Finite-size gap criteria for a qubit chain with a deformed cluster state

On an infinite chain with the states |0⟩, |1⟩, Ω has amplitudes ⋯A(s₁)A(s₂)⋯, where
A(0) = [[0,0], [1,1]]
A(1) = [[1,−2], [0,0]]
In H = Σhᵢ, each h projects 3 adjacent sites on the kernel of their density matrix in Ω. Bound the bulk gap Δ.

All bounds are rounded outwards (lower ones down, upper ones up). The percentage after “at least” comes from the printed bounds, and is rounded down.

The entries of A(s₁)A(s₂)A(s₃) give the 3-site states that occur in Ω:
(1,1): −2|100⟩ − 2|101⟩ − 2|110⟩ + |111⟩
(1,2): −2|100⟩ + 4|101⟩ − 2|110⟩ − 2|111⟩
(2,1): |000⟩ + |001⟩ − 2|010⟩ + |011⟩
(2,2): |000⟩ − 2|001⟩ − 2|010⟩ − 2|011⟩
They span 4 of 8 dimensions. Products of length 2 span all 2×2 matrices and 3 sites have exactly 4 zero-energy states. So on any longer stretch those differ only by their end indices, and Ω is the infinite chain's only one. The range of h is the orthogonal complement, spanned by these orthogonal vectors (squared norms in brackets):
φ₁ = 2|000⟩ + |010⟩ (5)
φ₂ = |001⟩ − |011⟩ (2)
φ₃ = |100⟩ − |110⟩ (2)
φ₄ = |101⟩ + 2|111⟩ (5)

H² is H plus anticommutators, and only those of overlapping terms can be negative. Projectors obey {h₁,h₂} ≥ −c(h₁ + h₂), where c² is the largest eigenvalue x < 1 of h₁h₂. Its distinct blocks with such an x above 0, with the inner products of the unnormalized vectors:
φ₁|0⟩, φ₂|0⟩ against |0⟩φ₁, |0⟩φ₃: [[4,1], [1,1]]; (100x − 9)(x − 1) = 0; x = 9/100
So c ≤ 0.3, and likewise 0 at distance 2: H² ≥ (1 − 2Σc)H gives Δ ≥ 2/5.

Finite-size criteria. Let εₘ be the least nonzero level of m consecutive terms. Here ε₉ ≥ 0.4293, so for weights wⱼ the translates of (Σwⱼhⱼ)² sum to at least ε₉(Σwⱼ)²H/9, by Cauchy–Schwarz. That sum counts the products of terms n apart with weight qₙ = Σwⱼwⱼ₊ₙ. Compared with q₂H², it lacks only products of commuting terms, which are ≥ 0, and h² = h and {h,h′} ≤ h² + h′² bound its excess.
Knabe's flat weights: w = (1, 1, 1, 1, 1, 1, 1, 1, 1), q = (9, 8, 7, 6, 5, 4, 3, 2, 1), so 7H² + 4H ≥ (9²/9)·0.4293H, which is empty unless ε₉ > 4/9.
Gosset and Mozgunov's j(m + 1 − j): w = (9, 16, 21, 24, 25, 24, 21, 16, 9), q = (3333, 3168, 2772, 2240, 1659, 1104, 634, 288, 81), so 2772H² + 1353H ≥ (165²/9)·0.4293H, which is empty unless ε₉ > 123/275.

The transfer map E(X) = ΣA(s)XA(s)ᵀ is [[1,−2,−2,4], [0,0,0,0], [0,0,0,0], [1,1,1,1]] on X₁₁,X₁₂,X₂₁,X₂₂. From (x + 1)x²(x − 3) = 0 its top eigenvalue is λ = 3, with left eigenvector L = diag(1, 2) and right R = diag(2, 1). The next in modulus is −1, so the correlation length is 0.910.

Upper bound. Superpose, with phases zˣ = e^(ikx), the states in which site x has B in place of A, where B(0) = e₂₁ + e₂₂, B(1) = 0 in matrix units eᵢⱼ. A term of H feels only the copies with B under it, and each φ contributes:
φ | N = ⟨φ|BAA + zABA + z²AAB⟩ | tr(N†LNR)/‖φ‖²
φ₁ | 2ze₂₁ + 2ze₂₂ | 24/5
φ₂ | ze₂₁ − 2ze₂₂ | 6
φ₃ | −2ze₁₁ − 2ze₁₂ | 6
φ₄ | −2ze₁₁ + 4ze₁₂ | 24/5
The sum 108/5, over λ³tr(LR) = 108, is the energy per site: 1/5 at k = π. Less their component 1/2 along Ω, copies 0,1,2,3 sites apart overlap by 1/4, −1/12, 1/36, −1/108, and the Fourier sum of all overlaps is the squared norm per site, 1/2. So Δ ≤ 2/5. The single mode Σₓe^(ikx)(Oₓ − ⟨O⟩)Ω with O = |0⟩⟨0| and k = π gives 2/5. Optimizing B on 1, 2, 3, 4, 5, 6 sites (4, 8, 16, 32, 64, 128 parameters, 0.09 s) gives Δ ≤ 2/5, 2/5, 2/5, 2/5, 2/5, 2/5 at k = π.

The lower bounds from each length follow, but no length makes a finite-size criterion positive. A semidefinite program also finds a γ for which H² − γH splits into positive m-term pieces and positive distant products, so Δ ≥ γ.
m | largest matrix | εₘ ≥ | unknowns in the program | γ | seconds
3 | 8 | 0.5757 | 24 | 0.399999 | 0.03
4 | 16 | 0.5145 | – | not run | <0.01
5 | 32 | 0.4803 | – | not run | <0.01
6 | 64 | 0.4594 | – | not run | 0.01
7 | 128 | 0.4456 | – | not run | 0.04
8 | 256 | 0.4361 | – | not run | 0.1
9 | 512 | 0.4293 | – | not run | 0.9

So Δ = 2/5 exactly. The level ε₉ exceeds Δ by at least 7.3%.

Multiplying A(1) by t and rebuilding h gives these brackets, from γ on 3 terms and B on 5 sites:
t | correlation length | Δ
1/3 | 0.585 | 0.643 to 0.646
1/2 | 0.746 | 0.501 to 0.505
1 | 0.910 | 0.399 to 0.400
2 | 0.746 | 0.501 to 0.505
3 | 0.585 | 0.643 to 0.646